Lower bounds from smaller clusters, for charges (−1, −1, −1, +4, −1) of masses (10, 10, 2, 1, 1) in a plane

Five point charges move in a continuous plane, with H = Σ pᵢ²/2mᵢ + Σᵢ<ⱼ qᵢqⱼ/rᵢⱼ and ħ = 1. Particles 1 to 5 have charges −1, −1, −1, +4, −1 and masses 10, 10, 2, 1, 1. E is the bottom of the spectrum, at zero total momentum, with identical particles symmetric in space. Labels such as 14 name groups of particles. Bound E by splitting H.

Bounds are rounded outwards (lower ones down, upper ones up). Gaps, and percentages of them, come from the printed numbers.

If H is split into pieces, E is at least the sum of their ground energies. An attraction −g/r with kinetic energy νk²/2, where the momentum k is conjugate to the separation, has the ground energy −2g²/ν. An isolated pair has ν = 1/mᵢ + 1/mⱼ:
attracting pairs | g | ν | energy alone
14, 24 | 4 | 1.1 | −29.09
34 | 4 | 1.5 | −64/3
45 | 4 | 2 | −16

Drop the repulsions (12, 13, 15, 23, 25, 35) and divide each particle's kinetic energy equally among its attractions. Rounded down, the pairs get ν₁₄ = ν₂₄ = 0.35; ν₃₄ = 0.75; ν₄₅ = 1.25, so E ≥ −2[2 × 16/0.35 + 16/0.75 + 16/1.25] ≥ −251.13. Better, particle 4 gives 0.47 to 14, 0.46 to 24 and 0.07 to 34. Then ν₁₄ = ν₃₄ = 0.57; ν₂₄ = 0.56; ν₄₅ = 1, and E ≥ −2[2 × 16/0.57 + 16/0.56 + 16/1] ≥ −201.43.

At zero total momentum p₁ can be eliminated, and any combination Σcₙpₙ with cⱼ − cᵢ = 1 (and c₁ = 0) is conjugate to the separation of i and j. A semidefinite program picks
k₁₄ = 0.377p₂ + 0.412p₃ + p₄ + 0.391p₅, ν₁₄ = 0.702
k₂₄ = −0.377p₂ + 0.035p₃ + 0.623p₄ + 0.014p₅, ν₂₄ = 0.702
k₃₄ = −0.699p₃ + 0.301p₄ + 0.006p₅, ν₃₄ = 0.981
k₄₅ = −0.008p₃ − 0.156p₄ + 0.844p₅, ν₄₅ = 1.39
To three decimals, Σνk² is 0.2p₂² + 0.599p₃² + 1.097p₄² + 1.098p₅² + 0.2p₂·p₃ + 0.2p₂·p₄ + 0.2p₂·p₅ + 0.2p₃·p₄ + 0.2p₃·p₅ + 0.199p₄·p₅, and twice the kinetic energy is 0.2p₂² + 0.6p₃² + 1.1p₄² + 1.1p₅² + 0.2p₂·p₃ + 0.2p₂·p₄ + 0.2p₂·p₅ + 0.2p₃·p₄ + 0.2p₃·p₅ + 0.2p₄·p₅. Unrounded, the latter minus the former is positive semidefinite. So E ≥ −2[2 × 16/0.702 + 16/0.981 + 16/1.39] ≥ −146.81.

A triple can also keep part of a repulsion. Each takes a positive part of the kinetic form, which fixes its three ν (rounded here, with their shares of the isolated values; the rest of each is spent in triples that lack that pair). Its energy is at least inf (hφ)/φ for its Hamiltonian h and any φ > 0 (Barta). Here log φ is a polynomial of 255 terms in compactified distances, and Bernstein expansions verify the infimum. With optimized shares:
124: potential −2.52/r₁₄ − 2.52/r₂₄ + 1/r₁₂, with ν₁₄ = 0.6548 (60%), ν₂₄ = 0.6548 (60%), ν₁₂ = 0.0862 (43%). Its pair 14 alone would have −19.40, and the triple is above −36.564.
134 (and likewise 234): potential −0.92/r₁₄ − 1.66/r₃₄ + 1/r₁₃, with ν₁₄ = 0.2039 (19%), ν₃₄ = 0.4994 (33%), ν₁₃ = 0.1459 (24%). Its pair 34 alone would have −11.04, and the triple is above −13.171.
145 (and likewise 245): potential −0.56/r₁₄ − 1.42/r₄₅ + 1/r₁₅, with ν₁₄ = 0.1160 (11%), ν₄₅ = 0.5710 (29%), ν₁₅ = 0.2564 (23%). Its pair 45 alone would have −7.063, and the triple is above −7.173.
345: potential −0.68/r₃₄ − 1.16/r₄₅ + 1/r₃₅, with ν₃₄ = 0.1884 (13%), ν₄₅ = 0.4722 (24%), ν₃₅ = 0.2573 (17%). Its pair 45 alone would have −5.699, and the triple is above −5.786.
So E ≥ −36.564 − 2 × 13.171 − 2 × 7.173 − 5.786 ≥ −83.04.

From above, 300 correlated Gaussians give E ≤ −75.71, in ball arithmetic. Relative to that energy:
pieces | E ≥ | gap | seconds
pairs, equal shares | −251.13 | 232% | –
pairs, tuned shares | −201.43 | 166% | –
pairs, mixed momenta | −146.81 | 94% | 0.04
triples | −83.04 | 9.7% | 270
Thus −83.04 ≤ E ≤ −75.71, from the row for triples. Triples close 90% of the gap that pairs leave.

The rest is uncertified. The triples' own trial energies add up to −81.98, so up to about 14% of their gap comes from bounding them, and the rest from the splitting. With the repulsions dropped, the best triples would give about −140. In the Gaussian state the repulsion is 13.0 (12), 16.3 (13, 23), 9.18 (15, 25) and 3.78 (35), or 59% of the pairs' gap of 71.10. Each triple's mean in that state exceeds its bound. The last column is the loss, relative to |E|, of the best splitting without that triple and its copies.
triple | mean | excess, over all copies | loss without it
124 | −35.134 | 1.430 | 22%
134 (×2) | −11.659 | 3.024 | 26%
145 (×2) | −6.201 | 1.944 | 17%
345 | −4.864 | 0.922 | 5.0%

The relaxations' optimal ⟨1/r⟩, beside the Gaussian state's:
pairs | coupling | pairs' optimum | triples' optimum | Gaussians
12 | +1 | dropped | 12 | 13.0
13, 23 | +1 | dropped | 6.9 | 8.14
14, 24 | −4 | 22.8 | 17 | 16.6
15, 25 | +1 | dropped | 4.3 | 4.59
34 | −4 | 16.3 | 11 | 9.95
35 | +1 | dropped | 3.1 | 3.78
45 | −4 | 11.5 | 6.3 | 5.18